The one-dimensional soft-Coulomb model of [He–H–He]⁺

Four electrons on a continuous line repel by w(r) = 1/√(r² + 0.25), in atomic units. Fixed nuclei of charges 2, 1 and 2 at x = −2.75, −0.25 and 2.75 attract each with v(x) = −2/√((x + 2.75)² + 0.25) − 1/√((x + 0.25)² + 0.25) − 2/√((x − 2.75)² + 0.25). E is the lowest singlet, and E′ the second singlet. Nuclear repulsion is not included.

Bounds, including those on v and orbital energies, are rounded outwards (lower ones down, upper ones up). Gaps come from the printed numbers.

Cutting the line at ±9 with Neumann conditions can only lower E, and v ≥ −0.604 outside. With one, two, three or four electrons out there, their repulsion dropped and the rest bounded as below, the energy is at least −8.773 − 0.604 = −9.377, −6.678 − 2 × 0.604 = −7.886, −3.477 − 3 × 0.604 = −5.289 or −4 × 0.604 = −2.416. So a lower bound for |x| < 9 holds on the whole line, up to −9.377.

At the nuclei, v(−2.75) = −4 − 1/√6.5 − 2/√30.5 = −4.754, v(−0.25) = −2/√6.5 − 2 − 2/√9.25 = −3.442 and v(2.75) = −2/√30.5 − 1/√9.25 − 4 = −4.691. Inside the cuts, orbitals 1 to 6 have energies of at least −3.477, −3.395, −2.673, −1.963, −1.640, −1.220. Dropping w gives E ≥ −2 × 3.477 − 2 × 3.395 = −13.744.

A preliminary trial state gives E ≤ −10.41. Bazley's inequality w ≥ P[P(w + c)⁻¹P]⁻¹P − c holds for any projection P and shift c > 0. If P keeps the orbital products with energy under the cutoff −10.41 + 6c, all others stay at or above −10.41, and a finite matrix gives the bound. Projected singly, the pairs in the orbitals (1,1,2,2), even or odd under exchange, would trade means for harmonic means:
pair | number | ⟨w⟩ | 1/⟨1/(w + 0.1)⟩ − 0.1
(1,1) even | 1 | 1.328 | 1.118
(1,2) odd | 3 | 0.200 − 0.005 ≈ 0.195 | 0.191
(1,2) even | 1 | 0.200 + 0.005 ≈ 0.205 | 0.193
(2,2) even | 1 | 1.352 | 1.151
First order is about −13.744 + 1.328 + 3 × 0.195 + 0.205 + 1.352 ≈ −10.274. The cutoff −9.81 keeps 79 singlets and gives −10.531. The best trial state's main configurations in the first eight orbitals have these uncertified weights.
orbitals | energy | in that matrix's lowest state | in the best trial state
(1,1,2,2) | −2 × 3.477 − 2 × 3.395 = −13.744 | 0.9059 | 0.8661
(1,2,2,3) | −3.477 − 2 × 3.395 − 2.673 = −12.940 | 0.0402 | 0.0545
(1,1,2,3) | −2 × 3.477 − 3.395 − 2.673 = −13.022 | 0.0157 | 0.0217
(1,1,2,6) | −2 × 3.477 − 3.395 − 1.220 = −11.569 | 0.0076 | 0.0106
(1,2,2,5) | −3.477 − 2 × 3.395 − 1.640 = −11.907 | 0.0059 | 0.0067
(1,2,2,6) | −3.477 − 2 × 3.395 − 1.220 = −11.487 | 0.0046 | 0.0062
(2,2,3,3) | −2 × 3.395 − 2 × 2.673 = −12.136 | 0.0035 | 0.0044
all others | – | 0.0166 | 0.0298

Rayleigh–Ritz with walls at ±9 gives upper bounds, and gaps are relative to w's effect, 3.31.
c | cutoff | Neumann states | lower | upper | gap | time
0.1 | −9.81 | 79 | −10.54 | −10.41 | 3.9% | 60 ms
0.3 | −8.61 | 216 | −10.489 | −10.425 | 1.9% | 0.14 s
0.7 | −6.21 | 953 | −10.459 | −10.433 | 0.79% | 0.69 s
So −10.459 ≤ E ≤ −10.433. Removing electrons in turn (the least spin is lowest, by Lieb–Mattis) leaves [He–H–He]²⁺ in [−8.7652, −8.7608], costing 1.6678 to 1.6982, then [He–H–He]³⁺ in [−6.67714, −6.67713], costing 2.08366 to 2.08807, then [He–H–He]⁴⁺ in [−3.47625, −3.47624], costing 3.20088 to 3.20090.

The same method encloses the other state.
state | bound without w (inside the cuts) | main orbitals and weight | lower | upper | minus E
second singlet | −13.022 | (1,1,2,3), 78% | −10.047 | −10.029 | [0.386, 0.430]

Moving the three nuclei gives:
spacings | nuclear repulsion | that plus E | E′ − E
1.5, 2 | 2w(1.5) + 2w(2) + 4w(3.5) = 3.3664 | [−8.551, −8.528] | [0.827, 0.882]
2, 2.5 | 2w(2) + 2w(2.5) + 4w(4.5) = 2.6381 | [−8.424, −8.387] | [0.560, 0.626]
2.5, 3 | 2w(2.5) + 2w(3) + 4w(5.5) = 2.1663 | [−8.293, −8.266] | [0.386, 0.430]
3, 3.5 | 2w(3) + 2w(3.5) + 4w(6.5) = 1.8369 | [−8.223, −8.181] | [0.251, 0.342]
4, 4.5 | 2w(4) + 2w(4.5) + 4w(8.5) = 1.4076 | [−8.181, −8.102] | [0.159, 0.290]